Three proposed lower bounds for one electron and charges 3 and 3/2 at R = 0.37

In atomic units and in the continuum, h = −∇²/2 − 3/r₁ − 3/(2r₂), with the centres fixed 0.37 apart. E is its lowest level.
Test these claims.
(a) exp(−3r₁ − 3r₂/2) has the local energy −45/8 − (9/2)·cos θ, with θ the angle at the electron. Where r₁ = r₂ = 0.37, θ = 60°, and the electron is mostly closer, so E ≥ −45/8 − 9/4.
(b) Each centre binds the electron by at most its own 1s energy, so E ≥ −9/2 − 9/8.
(c) Give the centres 1/2 and 1/2 of the kinetic energy: E ≥ −(9/2)/(1/2) − (9/8)/(1/2).

Final and intermediate bounds are rounded outwards (lower ones down, upper ones up), with their coefficients and those of P rounded in the safe direction. Gaps come from the printed bounds.

1. A bound that holds. Put ξ = (r₁ + r₂)/0.37, η = (r₂ − r₁)/0.37, x = (1 − η)/2 and ψ = (ξ + c)^σ·e^(βη − pξ)P(x), with σ = 1.665/(2p) − 1. Then hψ/ψ + 2p²/0.37² = (GP/P − f)/(2r₁r₂), where y = 1/(ξ + c),
f = σ[2pc + σ + 1 − 2(p(c² − 1) + cσ)y + (σ − 1)(c² − 1)y²] and GP = x(1 − x)(4(p² − β²)P + 4βP′ − P″) + (1 − 2x)((2β − 0.555)P − P′).
By Barta's inequality, P > 0 and GP ≥ P·max f prove that h is at least −2p²/R², with R the distance between the centres. P comes from the power series, and a polynomial is nonnegative on [0, 1] if its coefficients' running sums are.
At p = 0.749, σ = 1.665/1.498 − 1 ≈ 0.11148, and c = 0.94 gives f ≤ 0.2809 − 0.0039y + 0.0116y² ≤ 0.2820 for 0 < y ≤ 1/1.94.
With β = 0.3, P = 1 − 0.24x + 0.27x² + 0.02x³ has GP − 0.2820P = 0.003 + 0.002884x − 0.00255496x² + 0.59580204x³ − 0.544801x⁴ − 0.03768008x⁵, with running sums 0.003, 0.005884, 0.00332904, 0.59913108, 0.05433008, 0.01665.
So E ≥ −2·0.749²/0.37² ≥ −8.196.

2. A trial state. Take e^(−0.7ξ)Y with Y = 1 + 0.3η + 0.1η². The volume element is (ξ² − η²)dξ dη. So for charges Z₁ and Z₂ and a decay rate w in ξ, ⟨h⟩ = 2⟨w²(ξ² − 1) + (1 − η²)Y′²/Y² − R(Z₁ + Z₂)ξ − R(Z₁ − Z₂)η⟩/(R²⟨ξ² − η²⟩), with separate averages over ξ and η. The weight e^(−1.4ξ) on ξ > 1 gives ⟨ξ⟩ = 12/7 and ⟨ξ²⟩ = 169/49. Also
Y² = 1 + 0.6η + 0.29η² + 0.06η³ + 0.01η⁴ and (1 − η²)Y′² = 0.09 + 0.12η − 0.05η² − 0.12η³ − 0.04η⁴.
The weight Y² has mean 412/375 on |η| < 1, and gives ⟨η⟩ = 159/824, ⟨η²⟩ = 1031/2884 and ⟨(1 − η²)Y′²/Y²⟩ = 49/824. So
⟨h⟩ ≈ 2(0.7²·2.449 + 0.059466 − 1.665·1.7143 − 0.555·0.19296)/(0.37²(3.4490 − 0.35749)), and ⟨h⟩ ≤ −8.042.

3. The claims.
(a) comes to −7.875, and is false: the trial state lies at least 0.167 below it. Barta's bound needs the least local energy anywhere, however unlikely the place. On the axis beyond either centre θ = 0, which gives −81/8.
(b) comes to −5.625, and is false: the trial state lies at least 2.417 below it. Each 1s energy uses the whole kinetic energy, and h has it only once.
(c) comes to −11.25, and is sound. The best share for the first is 2/3, which gives −81/8.

Result: −8.196 ≤ E ≤ −8.042. Relative to the trial state's total binding, 8.042, the gaps are 1.9% (local energy) and 39.9% (claim (c)).